Ising model on the stuffed honeycomb lattice: how to share the energy among clusters

The infinite stuffed honeycomb lattice consists of the integer points (x, y), of type A where x − y is divisible by 3 and B elsewhere, with metric R² = x² + xy + y². Each site has a spin σ = ±1, and H = Σ J σᵢσⱼ − Σ h σᵢ, counting each pair once, with couplings labelled by symmetry class.

class | R² | example | pairs per site
1 | 1 | (0,0) to (1,0), A–B | 2
1′ | 1 | (1,0) to (0,1), B–B | 1
2 | 3 | (2,0) to (0,1), B–B | 2
2′ | 3 | (0,0) to (1,1), A–A | 1

Bound the ground-state energy per site, E₀, for (J₁, J₁′, J₂, J₂′, h) = (−8, 3, 7, 4, 9), (3, 1, 2, −2, 7) and (4, 2, 1, 3, 15).

Lower bounds given as decimals are rounded down. Gaps come from the printed bounds.

With spatial averages M = ⟨σ⟩ and C = ⟨σᵢσⱼ⟩, the energy per site is E = 2J₁C₁ + J₁′C₁′ + 2J₂C₂ + J₂′C₂′ − (1/3)hM_A − (2/3)hM_B. If a cluster's energy ε averages to E over its symmetry images, then E₀ ≥ min ε. Equal shares divide each coefficient by the number of such terms in the cluster. Optimized shares, from a linear program, move weight between terms that are congruent under the lattice's symmetries. Consistent marginals also allow differences of congruent products that are not in H, which average to zero too. Every bound is checked exactly on all states. The clusters need not be nested, and a site's letter also stands for its value.

sites | cluster | terms in M_A, M_B, C₁, C₁′, C₂, C₂′ | states up to symmetry
7 | a (1,−1), b (2,−1), c (0,0), d (1,0), e (2,0), f (0,1), g (1,1) | 3, 4, 9, 3, 3, 3 | 40
8 | a (1,−1), b (0,0), c (1,0), d (2,0), e (−1,1), f (0,1), g (1,1), k (0,2) | 2, 6, 8, 5, 6, 1 | 84
10 | a (1,−1), b (2,−1), c (0,0), d (1,0), e (2,0), f (−1,1), g (0,1), k (1,1), l (−1,2), m (0,2) | 4, 6, 14, 5, 6, 5 | 312
13 | a (2,−1), b (0,0), c (1,0), d (2,0), e (3,0), f (0,1), g (1,1), k (2,1), l (−1,2), m (0,2), o (1,2), p (2,2), r (0,3) | 7, 6, 18, 6, 6, 12 | 828

The 7-site cluster can be checked by hand. The table below lists its states up to symmetry, with their sums of the terms in M_A, M_B, C₁, C₁′, C₂, C₂′, and their energies.
For (−8, 3, 7, 4, 9), equal shares for (M_A, M_B, C₁, C₁′, C₂, C₂′) are (−1, −3/2, −16/9, 1, 14/3, 4/3), which gives ε₁ ≥ −131/9. Adding −(1/2)(a + e + f) + (3/2)d − (1/18)(ab + ac + be + cf + eg + fg) + (1/9)(bd + cd + dg), which averages to 0, gives ε₁′ ≥ −40/3.
For (3, 1, 2, −2, 7), equal shares are (−7/9, −7/6, 2/3, 1/3, 4/3, −2/3), which gives ε₂ ≥ −20/3. Adding (1/12)(ab + ac + be + cf + eg + fg) − (1/6)(bd + cd + dg), which averages to 0, gives ε₂′ ≥ −6.
For (4, 2, 1, 3, 15), equal shares are (−5/3, −5/2, 8/9, 2/3, 2/3, 1), which gives ε₃ ≥ −77/9. Adding −(5/36)(ab + ac + be + cf + eg + fg) + (5/18)(bd + cd + dg), which averages to 0, gives ε₃′ ≥ −8.

abcdefg | sums of its terms | 18ε₁ | 3ε₁′ | 18ε₂ | 9ε₂′ | 18ε₃ | 3ε₃′
+++++++ | 3, 4, 9, 3, 3, 3 | −72 | −12 | 36 | 18 | 0 | 0
++++++− | 1, 4, 3, 3, 3, −1 | 60 | 10 | 40 | 20 | −108 | −18
+++++−+ | 3, 2, 5, 1, −1, 3 | −262 | −40 | −78 | −42 | −46 | −6
+++++−− | 1, 2, 3, 1, −1, −1 | −258 | −40 | −26 | −13 | −90 | −15
++++−−+ | 3, 0, 1, −1, −1, 3 | −116 | −12 | −96 | −54 | −44 | −4
++++−−− | 1, 0, 3, −1, −1, −1 | −240 | −34 | 4 | 2 | −24 | −4
+++−+++ | 3, 2, 3, −3, 3, 3 | 66 | 0 | −30 | −6 | −78 | −18
+++−++− | 1, 2, 1, −3, 3, −1 | 70 | 2 | 22 | 14 | −122 | −22
+++−+−+ | 3, 0, −1, −1, −1, 3 | −52 | −16 | −120 | −54 | −76 | −16
+++−+−− | 1, 0, 1, −1, −1, −1 | −176 | −36 | −20 | −7 | −56 | −11
+++−−−+ | 3, −2, −5, 1, −1, 3 | 166 | 24 | −114 | −54 | −26 | −6
+++−−−− | 1, −2, 1, 1, −1, −1 | −86 | −18 | 34 | 20 | 58 | 8
++−+++− | −1, 4, −3, 3, 3, −1 | 288 | 48 | −4 | −2 | −144 | −24
++−++−− | −1, 2, 1, 1, −1, −1 | −158 | −24 | −22 | −8 | −62 | −12
++−+−++ | 1, 2, −1, 1, −1, −1 | −130 | −18 | −74 | −40 | −154 | −24
++−+−+− | −1, 2, −3, 1, −1, −1 | −30 | −2 | −70 | −35 | −126 | −21
++−+−−+ | 1, 0, −1, −1, −1, −1 | −112 | −12 | −44 | −25 | −88 | −13
++−+−−− | −1, 0, 1, −1, −1, −1 | −140 | −18 | 8 | 7 | 4 | −1
++−−++− | −1, 2, −1, −3, 3, −1 | 170 | 20 | 26 | 10 | −94 | −14
++−−+−− | −1, 0, 3, −1, −1, −1 | −204 | −40 | 32 | 16 | 36 | 6
++−−−++ | 1, 0, −3, −1, −1, −1 | −48 | −14 | −68 | −34 | −120 | −20
++−−−+− | −1, 0, −1, −1, −1, −1 | −76 | −18 | −16 | −11 | −28 | −3
++−−−−+ | 1, −2, −3, 1, −1, −1 | 42 | 4 | −14 | −7 | −6 | −1
++−−−−− | −1, −2, 3, 1, −1, −1 | −114 | −22 | 86 | 43 | 150 | 25
+−−+++− | −3, 4, −9, 3, 3, 3 | 612 | 102 | −96 | −48 | −108 | −18
+−−++−− | −3, 2, −5, 1, −1, 3 | 166 | 30 | −114 | −54 | −26 | −6
+−−+−−+ | −1, 0, −3, −1, −1, −1 | −12 | 4 | −40 | −20 | −60 | −10
+−−+−−− | −3, 0, −1, −1, −1, 3 | 56 | 14 | −36 | −12 | 104 | 14
+−−−++− | −3, 2, −3, −3, 3, 3 | 366 | 54 | −18 | −18 | 6 | 6
+−−−+−− | −3, 0, 1, −1, −1, 3 | −8 | −6 | −12 | −12 | 136 | 26
+−−−−−+ | −1, −2, −1, 1, −1, −1 | 14 | 0 | 38 | 16 | 86 | 16
+−−−−−− | −3, −2, 5, 1, −1, 3 | −46 | −10 | 90 | 42 | 314 | 54
−+++−−+ | 3, −2, −3, −3, 3, 3 | 366 | 72 | −18 | −18 | 6 | 6
−+++−−− | 1, −2, −1, −3, 3, −1 | 242 | 50 | 82 | 38 | 26 | 6
−++−−−+ | 3, −4, −9, 3, 3, 3 | 720 | 120 | −12 | −6 | 72 | 12
−++−−−− | 1, −4, −3, 3, 3, −1 | 468 | 78 | 136 | 68 | 156 | 26
−+−+−−− | −1, −2, 1, −3, 3, −1 | 214 | 44 | 134 | 70 | 118 | 18
−+−−−−− | −1, −4, 3, 3, 3, −1 | 312 | 52 | 236 | 118 | 312 | 52
−−−+−−− | −3, −2, 3, −3, 3, 3 | 282 | 54 | 138 | 78 | 282 | 42
−−−−−−− | −3, −4, 9, 3, 3, 3 | 252 | 42 | 288 | 144 | 540 | 90

For (−8, 3, 7, 4, 9), take σ = −1 only where 4x − y ≡ 0, 1, 4, 11, 14 mod 15 (15-site cell). Its moments (M_A, M_B, C₁, C₁′, C₂, C₂′) are (3/5, 1/5, 1/3, −1/15, −1/3, 1/5), so E₀ ≤ −62/5. The table gives a lowest state of each cluster under equal shares, and its lower bounds. Gaps, in brackets, are relative to the ordering energy (a uniformly random configuration’s energy minus this one’s), 62/5. An entry “same” repeats the bound to its left.

sites | lowest state | equal | optimized | marginals
7 | +++++−+ | −131/9 (17%) | −40/3 (7.5%) | same
8 | +++−++−− | −271/15 (46%) | −14 (13%) | −40/3 (7.5%)
10 | ++++−++−+− | −15.224 (23%) | −40/3 (7.5%) | same
13 | +++++++++−−+− | −926/63 (19%) | −38/3 (2.2%) | −62/5

So E₀ = −62/5. On 7 sites equal shares pick +++++−+, which, averaged over the cluster's symmetries, gives ⟨d⟩ = 1 but ⟨a⟩ = 1/3, although these are congruent. On 8 sites optimized shares still allow +++++−−− (4/9), +++−+++− (1/3), +++−++−− (1/9) and ++−++−−+ (1/9), which give ⟨acfg⟩ = 1/9 but ⟨abcd⟩ = −1/3.

For (3, 1, 2, −2, 7), take σ = −1 only where x − y ≡ 1, 5 mod 6 (6-site cell). Its moments are (1, 0, 0, −1/3, −1/3, 1), so E₀ ≤ −6. Gaps, in brackets, are relative to the ordering energy, 6. Consistent marginals gain nothing over optimized shares on these clusters.

sites | lowest state | equal | optimized
7 | +++−+−+ | −20/3 (11%) | −6
8 | ++−++−++ | −352/45 (30%) | −6
10 | +++−++−+++ | −6.966 (16%) | −6
13 | +++−+−+−+−+++ | −58/9 (7.4%) | same

So E₀ = −6. On 7 sites equal shares pick +++−+−+, which gives ⟨bd⟩ = −1 but ⟨ab⟩ = 1/3.

For (4, 2, 1, 3, 15), take σ = −1 only at (0,0), (2,2), with periods (3,0), (0,3) (9-site √3×√3 cell). Its moments are (−1/3, 1, −1/3, 1, 1, −1/3), so E₀ ≤ −8. Gaps, in brackets, are relative to the ordering energy, 8. Consistent marginals gain nothing over optimized shares on these clusters.

sites | lowest state | equal | optimized
7 | ++−+−++ | −77/9 (6.9%) | −8
8 | +−+−+++− | −53/5 (33%) | −9 (13%)
10 | ++−++++−++ | −313/35 (12%) | −8
13 | +−++−+−+++++− | −397/42 (18%) | −8

So E₀ = −8.

The linear programs for the two largest clusters took 0.2 s on 10 sites and 0.3 s on 13 sites.